7 repelling beads joined by 8 springs

Classical beads a to g move in three dimensions. Each of the springs ab, bc, bd, cd, ce, de, df, dg has the energy r²/2, and each of the 21 pairs of beads adds −ln r, r being their distance. Springs can cross. Enclose the lowest energy E₀.

Bounds are rounded outwards (lower ones down, upper ones up), the best c down, and energies in other dimensions up. Gaps come from the printed bounds.

For any w > 0, −ln r ≥ m(w) − wr²/2 with m = (1 + ln w)/2, and equality at w = 1/r². Giving each pair a weight w leaves Σ m(w) plus a quadratic form in the positions, with the matrix Ω = L − L(w), where L is the springs' graph Laplacian and L(w) that of the weights. So Ω ⪰ 0 proves E₀ ≥ Σ m(w).

Equal weights. The degrees are 1, 3, 3, 5, 2, 1, 1, and det(λ − L) = λ(λ − 1)(λ⁵ − 15λ⁴ + 80λ³ − 184λ² + 176λ − 56). Its lowest nonzero root, 0.647, must cover the eigenvalue 7w of L(w), so w = 0.09242 (rounded down) and E₀ ≥ −14.51.

Paths. There are 8, 10, 3 pairs at graph distances D = 1, 2, 3. Try w = c/D². By Cauchy–Schwarz a pair's r² is at most D times the sum of r² along a shortest path, so it loads each spring there by c/D, shared equally among such paths. The loads, divided by c, are
bd: 1 + (7/2)/2 + (5/2)/3 = 3.5833
df dg: 1 + 4/2 + 1/3 = 3.3333
ab: 1 + 2/2 + 3/3 = 3
de: 1 + (5/2)/2 + (1/2)/3 = 2.4167
cd: 1 + 2/2 = 2
bc: 1 + (3/2)/2 + (1/2)/3 = 1.9167
ce: 1 + (1/2)/2 + (1/2)/3 = 1.4167
Loads up to 1 keep Ω ⪰ 0, so c ≈ 0.2791. The unrounded c gives m ≈ −0.1381, −0.8313, −1.2368 and E₀ ≥ −13.13. Testing Ω directly allows c = 0.364, for −10.34.

Free weights. E is convex in the Gram matrix of the beads, so its minimum in 6 dimensions is easy to find, and its unrounded distances give the best w, here rounded down.
pairs | D | r | w | m
ab | 1 | 1.757 | 0.323 | −0.0651
bc | 1 | 1.314 | 0.578 | 0.2259
bd | 1 | 2.057 | 0.236 | −0.2220
cd | 1 | 1.281 | 0.609 | 0.2520
ce | 1 | 1.159 | 0.744 | 0.3521
de | 1 | 1.433 | 0.486 | 0.1392
df dg | 1 | 1.859 | 0.289 | −0.1207
ac | 2 | 2.991 | 0.111 | −0.5991
ad | 2 | 3.798 | 0.0693 | −0.8347
be | 2 | 2.472 | 0.163 | −0.4070
bf bg | 2 | 3.561 | 0.0788 | −0.7704
cf cg | 2 | 2.954 | 0.114 | −0.5858
ef eg | 2 | 2.786 | 0.128 | −0.5279
fg | 2 | 2.387 | 0.175 | −0.3715
ae | 3 | 4.133 | 0.0585 | −0.9194
af ag | 3 | 5.156 | 0.0376 | −1.1404
Ω has the diagonal 0.363, 1.542, 0.73, 3.022, 0.293, 0.178, 0.178, and exact elimination finds only the positive pivots 0.363, 0.280, 0.531, 0.04, 0.003, 0.001. So E₀ ≥ −8.740. Weights of 14 digits (<0.01 s) give −8.714546, and with the best of 150 descents in 3D,
−8.714546 ≤ E₀ ≤ −8.714545.

Relative to the spring energy, which the virial theorem fixes at 10.5, the gap is 55% with equal weights, 42% with paths, 15% with the best c and under 0.0001% with free weights. The relaxed optimum spans 3 dimensions (numerically), with Σx² = 19.8, 3.79, 2.85 along its principal axes. The best energies found in 1D (−7.0479) and in 2D (−8.6191) obey the same bound.